Lehmann's bounds on two ¹A₁ levels of LiH₃⁴⁺ (T shape, R = 1.5 bohr)

Two electrons move in the continuum around fixed nuclei: H(2), H(3) and Li are each a distance R from H(1), with H(2) and H(3) opposite and Li at right angles to them, where R = 1.5. In atomic units Ĥ = h₁ + h₂ + 1/r₁₂, with h = −∇²/2 − 1/r_H(1) − 1/r_H(2) − 1/r_H(3) − 3/r_Li. Energies omit the nuclear repulsion, 2·1/1.5 + 3/1.5 + 2·3/2.1213 + 1/3 ≈ 6.495. The point group is C2v, with H(1) at (0, 0, −0.75), H(2) at (0, 1.50, −0.75), H(3) at (0, −1.50, −0.75) and Li at (0, 0, 0.75). In the sector ¹A₁ (totally symmetric), the levels are E₀ ≤ E₁ ≤ …, with each multiplet counted once. Enclose the lowest few together.

Energy bounds are rounded outwards (lower ones and ρ down, upper ones up), and certified gaps are rounded up. The height above E₀ and its percentage come from the printed bounds.

The states of h below −0.83 are counted by the eigenvalues above 1 of its Birman–Schwinger kernel. Expanding that in 2024 Sturmians, with a bound on the rest, shows that eigenvalue number 30 is at most 0.975, so there are only 29: 12×a₁ + 7×b₂ + 7×b₁ + 3×a₂. Gaussian orbitals |i⟩ approximate those, and 3×a₁ + 2×b₂ + b₁ more allow for correlation. Bounds on their residuals prove h ≥ Σ eᵢ|i⟩⟨i| − 0.83(1 − P), where P projects on all 35. These are the main ones used below, with their radius about the centre of charge, their mean inverse distance from each kind of centre (which shows where they sit) and their e:

orbital | √⟨r²⟩ | ⟨1/r_H(1)⟩ | ⟨1/r_H(2)⟩ | ⟨1/r_Li⟩ | e
1a₁ | 0.914 | 0.69 | 0.48 | 2.97 | −6.131
2a₁ | 1.25 | 1.34 | 0.70 | 0.82 | −3.510
3a₁ | 2.1 | 0.57 | 0.51 | 0.74 | −2.321
4a₁ | 2.0 | 0.69 | 0.54 | 0.69 | −1.976
5a₁ | 2.2 | 0.64 | 0.60 | 0.60 | −1.945
6a₁ | 2.6 | 0.53 | 0.40 | 0.47 | −1.628
7a₁ | 3.4 | 0.36 | 0.38 | 0.40 | −1.270

Without repulsion a configuration has its bare energy, the sum of its e. A state with an electron outside P is only known to lie above −6.131 − 0.83 = −6.961, a ceiling on every bound from these orbitals. Bazley's projection restores part of the repulsion: by Cauchy–Schwarz, 1/r₁₂ is at least the operator that is (Q r₁₂ Q)⁻¹ on a set Q of configurations and 0 elsewhere, so that replacement lowers every level.

Alone in Q, a configuration is lifted by 1/⟨r₁₂⟩, which is less than its true ⟨1/r₁₂⟩, while the others stay at their bare energies. The lowest few are:

sector | configuration | bare | ⟨r₁₂⟩ | bare + 1/⟨r₁₂⟩ | ⟨1/r₁₂⟩
¹A₁ | (1a₁)² | −6.131 − 6.131 = −12.262 | 0.7389 | −10.91 | 1.86
¹A₁ | 1a₁ 2a₁ | −6.131 − 3.510 = −9.641 | 1.603 | −9.02 | 0.830
¹A₁ | 1a₁ 3a₁ | −6.131 − 2.321 = −8.452 | 1.838 | −7.91 | 0.739
¹A₁ | 1a₁ 4a₁ | −6.131 − 1.976 = −8.107 | 2.219 | −7.66 | 0.671
¹A₁ | 1a₁ 5a₁ | −6.131 − 1.945 = −8.076 | 2.146 | −7.61 | 0.589
¹A₁ | 1a₁ 6a₁ | −6.131 − 1.628 = −7.759 | 2.597 | −7.37 | 0.466
¹A₁ | 1a₁ 7a₁ | −6.131 − 1.270 = −7.401 | 3.247 | −7.09 | 0.398

That projection supplies a ρ ≤ Eₙ. Take the lowest n Ritz functions ψ of K correlated Gaussians, with upper bounds λ and residuals r = (Ĥ − λ)ψ. If their matrix of (Ĥ − x)(Ĥ − ρ) has k negative eigenvalues, then at least k levels lie between x and ρ, so Eₙ₋ₖ > x. That is Lehmann's bound. Even with half its kinetic energy, h is certified to stay above −11.9. So with T the electrons' kinetic energy and any s > 0, Ĥ + c ≥ (T + s)/2 for c = 23.8 + s/2. Dividing the product by Ĥ + c gives a weighted bound, in which (ρ + c)μ takes the place of ‖r‖² when x is near λ, for a certified μ ≥ 2⟨r|(T + s)⁻¹|r⟩. For comparison, "one by one" estimates the gap from applying that to single functions from the top down, each taking as its ρ the better of the result for the level above and Bazley's bound on it.

¹A₁ has 15·16/2 (a₁⊗a₁) + 9·10/2 (b₂⊗b₂) + 8·9/2 (b₁⊗b₁) + 3·4/2 (a₂⊗a₂) = 207 configurations. With Q made from the lowest orbitals:

orbitals | size of Q | E₀ ≥ | E₁ ≥ | E₂ ≥
1 | 1 | −10.909 | −9.641 | −8.452
2 | 3 | −10.885 | −8.987 | −8.452
3 | 4 | −10.884 | −8.985 | −8.452
4 | 5 | −10.882 | −8.985 | −8.452
6 | 10 | −10.865 | −8.979 | −8.107
9 | 21 | −10.842 | −8.949 | −7.889
13 | 34 | −10.840 | −8.946 | −7.887
29 | 140 | −10.826 | −8.937 | −7.870
32 | 175 | −10.787 | −8.917 | −7.856
35 | 207 | −10.712 | −8.909 | −7.846

Take n = 2, ρ = −7.846, s = 5 and c = 26.3. In brackets is each Ritz value's gap to its weighted lower bound, with both rounded outwards:

K | λ₀ | λ₁ | seconds
8 | −10.518 (0.755) | −8.773 (2.296) | 0.2
16 | −10.556 (0.156) | −8.835 (0.720) | 0.5
32 | −10.564 (0.029) | −8.854 (0.159) | 1.2
64 | −10.5665 (0.0042) | −8.858 (0.023) | 3.1
128 | −10.56672 (0.00046) | −8.8587 (0.0026) | 11
256 | −10.566749 (0.000053) | −8.85882 (0.00027) | 51

At K = 256, the certified gaps compare with the estimates from the matrix's diagonal alone:

level | ‖r‖²/(ρ − λ) | unweighted gap | μ(ρ + c)/(ρ − λ) | weighted gap | one by one
E₀ | 0.451/2.720749 ≈ 0.17 | 0.17 | 7.69×10⁻⁶·18.454/2.720749 ≈ 5.2×10⁻⁵ | 0.000053 | 7.9×10⁻⁵
E₁ | 0.419/1.01282 ≈ 0.41 | 0.42 | 1.43×10⁻⁵·18.454/1.01282 ≈ 0.00026 | 0.00027 | 0.00026

level | leading configurations (uncertified) | best enclosure | height above E₀
E₀ | (1a₁)² 95% | [−10.566802, −10.566749] | —
E₁ | 1a₁ 2a₁ 93% | [−8.85909, −8.85882] | [1.707659, 1.707982] (±0.0095%)